Free energy of the Ising antiferromagnet in a field on a three-dimensional net with coordination 2, 4 and 6

The infinite net has sites A, B, C and D in each cell (x,y,z). The bonds are A–A(0,0,1), A–B, A–D(−1,0,0), B–B(0,0,1), B–C, C–C(0,1,0), C–C(0,0,1), C–D and their translates, where a bare letter means cell 0. Each site has a spin + or −, and δᵢⱼ is 1 for equal spins and 0 otherwise, while uᵢ is 1 for + and 0 for −. The Boltzmann weight has a factor (1/2)^δᵢⱼ for each bond and 5^uᵢ for each site. Up to a shift of the energy's zero, that is H = −ΣJσᵢσⱼ − hΣσᵢ with βJ = −0.347 and βh = 0.805. Z sums these weights on a box of N sites with free boundaries. Bound p = lim (ln Z)/N, which is −βf per site.

Bounds are rounded outwards (lower ones down, upper ones up), and the gaps between them come from the printed numbers.

Label sublattices by y + z mod 2, and give the states +, − independent probabilities (9/10, 1/10) on A₀; (1/3, 2/3) on A₁; (2/7, 5/7) on B₀; (18/19, 1/19) on B₁; (45/46, 1/46) on C₀; (1/10, 9/10) on C₁; (3/5, 2/5) on D₀; (11/12, 1/12) on D₁. By Gibbs–Bogoliubov, p is at least any state's entropy plus its mean log weight, here 0.39447 + 0.57993 ln(1/2) + 0.63267 ln 5, so p ≥ 1.0107.

Order the sites by z, then y, then x, then letter, and write the weight as a product of one factor W per site, which depends on that site and on a few earlier ones, its shield. Summing over the last site turns its W into a number R(shield), and so on backwards, so each site multiplies Z by between min R and max R. Moving a positive factor from some sites in one W to their translates in another leaves p unchanged, and can make R more even. Each site is numbered 0, and its shield 1, 2, … is the first k of its list, but always includes those before the semicolon, with which it interacts.
A: D(−1,0,0), A(0,0,−1); B(0,0,−1), C(0,−1,0), C(0,0,−1), C(0,1,−1), C(−1,0,0), C(0,2,−1), B(0,1,−1), C(−1,−1,0)
B: A, B(0,0,−1); C(0,−1,0), C(0,0,−1), C(0,1,−1), C(0,2,−1), B(0,1,−1), A(1,0,−1), C(0,−2,0), B(0,−1,0)
C: B, C(0,−1,0), C(0,0,−1); C(0,1,−1), C(0,2,−1), B(0,1,−1), A(1,0,−1), C(0,3,−1), C(0,−2,0), B(0,2,−1)
D: C; A(1,0,−1), B(1,0,−1), C(1,−1,0), C(1,0,−1), C(1,1,−1), C(1,2,−1), B(1,1,−1), C(0,−1,0), B

With nothing moved, only the sites that interact with site 0 matter.
A: W = (1/2)^(δ₀₁ + δ₀₂) · 5^u₀, so R(++) = 5/4 + 1 = 9/4, R(+−) = R(−+) = 5/2 + 1/2 = 3, R(−−) = 5 + 1/4 = 21/4.
B: W = (1/2)^(δ₀₁ + δ₀₂) · 5^u₀, so R(++) = 5/4 + 1 = 9/4, R(+−) = R(−+) = 5/2 + 1/2 = 3, R(−−) = 5 + 1/4 = 21/4.
C: W = (1/2)^(δ₀₁ + δ₀₂ + δ₀₃) · 5^u₀, so R(+++) = 5/8 + 1 = 13/8, R(++−) = R(+−+) = R(−++) = 5/4 + 1/2 = 7/4, R(+−−) = R(−+−) = R(−−+) = 5/2 + 1/4 = 11/4, R(−−−) = 5 + 1/8 = 41/8.
D: W = (1/2)^δ₀₁ · 5^u₀, so R(+) = 5/2 + 1 = 7/2, R(−) = 5 + 1/2 = 11/2.
Hence 9/4 × 9/4 × 13/8 × 7/2 ≤ e^(4p) ≤ 21/4 × 21/4 × 41/8 × 11/2, and 0.840 ≤ p ≤ 1.664.

At k = 1, move factors from 2 of A to 0 of A; 1 of A to 0 of D; 1 of B to 0 of A; 2 of B to 0 of B; 1 of C to 0 of B; 2 of C to 0 of C; 3 of C to 0 of C and 1 of D to 0 of C.
A: W = (1/2)^(δ₀₁ + δ₀₂) · 5^u₀ · (3/4)^(u₀ − u₁ − u₂) · (8/11)^u₀, so R(++) = 40/33 + 16/9 = 296/99, R(+−) = R(−+) = 20/11 + 2/3 = 82/33, R(−−) = 30/11 + 1/4 = 131/44.
B: W = (1/2)^(δ₀₁ + δ₀₂) · 5^u₀ · (11/8)^(−u₀ + u₁ + u₂) · (9/11)^u₀, so R(++) = 45/32 + 121/64 = 211/64, R(+−) = R(−+) = 45/22 + 11/16 = 481/176, R(−−) = 360/121 + 1/4 = 1561/484.
C: W = (1/2)^(δ₀₁ + δ₀₂ + δ₀₃) · 5^u₀ · (11/9)^(−2u₀ + u₁ + u₂ + u₃) · (2/3)^u₀, so R(+++) = 0.509 + 1.826 = 2.335, R(++−) = R(+−+) = R(−++) = 0.833 + 0.747 = 1.580, R(+−−) = R(−+−) = R(−−+) = 1.3636 + 0.3056 ≈ 1.669, R(−−−) = 2.231 + 0.125 = 2.356.
D: W = (1/2)^δ₀₁ · 5^u₀ · (3/4)^u₀ · (3/2)^u₁, so R(+) = 45/16 + 3/2 = 69/16, R(−) = 15/4 + 1/2 = 17/4.
Hence, rounding outwards, 82/33 × 481/176 × 1.580 × 17/4 ≤ e^(4p) ≤ 296/99 × 211/64 × 2.357 × 69/16, and 0.954 ≤ p ≤ 1.152.

Next, arbitrary moved factors are optimized for each side separately, the lower one by a local search. The upper bound is then the Markov entropy decomposition, which replaces the entropy per site by that of a site given its shield. Gaps are relative to Δ = p − 0.8047, the gain over uniformly random states, which is 0.248 at the midpoint of the best bounds.
k | shield states | p ≥ | p ≤ | gap/Δ | time
1 | 18 | 0.991 | 1.136 | 58% | 0.07 s
2 | 20 | 0.995 | 1.126 | 53% | 0.07 s
3 | 32 | 1.008 | 1.091 | 33% | 0.07 s
4 | 64 | 1.025 | 1.075 | 20% | 0.09 s
6 | 256 | 1.037 | 1.067 | 12% | 0.1 s
8 | 1,024 | 1.041 | 1.064 | 9.3% | 0.7 s
10 | 4,096 | 1.043 | 1.063 | 8.1% | 8 s

The table's lower bounds first beat the product state's at k = 4. The Bethe approximation, 1.0453, is not excluded by the bounds. At k = 6, the upper bound is 1.664 with nothing moved, 1.136 with one-site factors, 1.074 with pairs and 1.067 with triples, as with all factors.

The local distribution that attains the k = 10 upper bound has, uncertified, ⟨δᵢⱼ⟩ = 0.332 and ⟨uᵢ⟩ = 0.637, against 0.290 and 0.633 in the product state. With the weight 5^(uᵢ) changed to w^(uᵢ), the bounds on p are these.
w | product state ≥ | k = 6 ≥ | k = 6 ≤
2 | 0.468 | 0.479 | 0.522
3 | 0.699 | 0.716 | 0.754
4 | 0.871 | 0.894 | 0.927
5 | 1.010 | 1.037 | 1.067
6 | 1.127 | 1.158 | 1.184
8 | 1.319 | 1.354 | 1.375
15 | 1.769 | 1.809 | 1.821